Anharmonic zero-point energy of FCP

In dimensionless normal coordinates q ∈ ℝ⁴, without rotational and Coriolis terms, model FCP by H = Σωᵢ(pᵢ² + qᵢ²)/2 + V₃ + V₄ + 0.2Σqᵢ⁶, with pᵢ = −i∂ᵢ. In cm⁻¹, ω₁ = 1720 (stretch), ω₂ = 803 (stretch), ω₃ = 400 (bend) and ω₄ = 400 (bend), and

V₃ = −11q₁³ − 157q₁²q₂ − 13q₁q₂² + 27(q₁q₃² + q₁q₄²) − 24q₂³ + 53(q₂q₃² + q₂q₄²),
V₄ = 4.6q₁⁴ + 12q₁²q₂² − 21(q₁²q₃² + q₁²q₄²) − 8(q₁q₂q₃² + q₁q₂q₄²) + 0.91q₂⁴ − 7.5(q₂²q₃² + q₂²q₄²) + 2.3(q₃⁴ + q₄⁴) + 4.5q₃²q₄².

These are the leading terms, rounded, of a fit to B3LYP/def2-TZVPP gradients, and the sextic wall is added by hand. Bound the lowest eigenvalue E. All claims are about this model, not about experiment.

Bounds, including any figure marked "at least", are rounded outwards (lower ones down, upper ones up), and the threshold for t is rounded up. Widths and percentages come from the printed numbers.

The wall is needed. Without it, the potential along q = t(0, −1, 1, 0) is 601.5t² − 29t³ − 4.29t⁴, negative beyond t = 8.94, so a wave packet moved out there has arbitrarily low energy.

The harmonic ground state has energy 1661.5, plus ¾(4.6 + 0.91 + 4.6) + ¼(12 − 42 − 15 + 4.5) = −2.5425 from V₄ and 1.5 from the wall. So E ≤ 1660.4575. At second order, V₃'s mean slopes lower this by 4²/3440 + 61.5²/1606 = 2.3597, and its three-quantum states by 2.6828 (1.4523 from q₁²q₂). The result, 1655.4150, is no bound.

For polynomials Wᵢ(q), ‖(∂ᵢ + Wᵢ)ψ‖² ≥ 0 says that pᵢ² ≥ ∂ᵢWᵢ − Wᵢ². So E ≥ L if the potential plus Σωᵢ(∂ᵢWᵢ − Wᵢ²)/2 − L is a sum of squares. A semidefinite program finds W and Gram matrices of sizes 16, 8, 8 and 3, which are then made exact and checked. The slack is the distance from L to the best upper bound, 1655.369, relative to the 5.09 by which the harmonic state lies above that.

terms in Wᵢ | coefficients | L | slack | time
linear | 8 | 1189.2 | 9160% | 200 ms
linear, and qᵢ², qᵢ³ | 14 | 1535.7 | 2350% | 100 ms
any quadratic (without qᵢ³) | 22 | 1374.4 | 5520% | 200 ms
cubic in qᵢ and one other mode | 42 | 1652.7 | 52% | 200 ms
any cubic | 48 | 1654.44 | 18% | 200 ms

Ritz's method gives E ≤ 1658.10 with up to 2 quanta (15 states), 1655.380 with up to 4 quanta (70 states), 1655.370 with up to 6 quanta (210 states) and 1655.369 with up to 14 quanta (3060 states).

The last certificate's largest terms are

W₁ ≈ 0.9973q₁ − 0.0735q₁q₂ + 0.011q₃² + 0.011q₄² − 0.0063q₁²
W₂ ≈ 0.9983q₂ − 0.0732 − 0.0376q₁² + 0.0305q₃² + 0.0305q₄²
W₃ ≈ 0.9955q₃ + 0.0711q₂q₃ − 0.0237q₁²q₃ + 0.0212q₁q₃ − 0.008q₂²q₃
W₄ ≈ 0.9955q₄ + 0.0711q₂q₄ − 0.0237q₁²q₄ + 0.0212q₁q₄ − 0.008q₂²q₄

To first order, −157q₁²q₂ calls for 2·(−157)/4243 = −0.074 as the coefficient of q₁q₂ in W₁; the optimum has −0.073. The dual program is a relaxation: it minimizes the energy over moments of q that obey just these inequalities. The next table gives the fall in L when one Wᵢ alone is kept linear, and uncertified moments for linear W / cubic W / the best Ritz state.

mode | loss | ⟨q⟩ | ⟨q²⟩ | ⟨q⁴⟩
1 (1720) | 120 | 0.015 / −0.002 / −0.002 | 0.813 / 0.507 / 0.506 | 27.85 / 0.75 / 0.77
2 (803) | 23 | 0.031 / 0.077 / 0.076 | 0.634 / 0.513 / 0.512 | 13.83 / 0.78 / 0.79
3 (400) | 0.96 | 0 | 0.641 / 0.504 / 0.502 | 15.61 / 0.77 / 0.75
4 (400) | 0.96 | 0 | 0.641 / 0.504 / 0.502 | 15.61 / 0.77 / 0.75

Of the first row's slack, the second row (one-mode terms) removes 74%, and the fourth (those and pairs of modes) 99.43%. For this model of FCP, 1654.44 ≤ E ≤ 1655.369, a width of 0.056% of E. The harmonic value 1661.5 is too high by at least 6.1, and the second-order one is too high by at least 0.046. With the wall raised from 0.2, the same methods give [1656.4, 1658.4] (width 2.0) at 0.6 and [1662.7, 1668.3] (width 5.6) at 2.

Gaps and ratios use the printed bounds unless stated. Intermediate decimals and uncertified values are each rounded from full precision. The final lower bound is the row 'any cubic', and needs its whole certificate, not just the terms printed.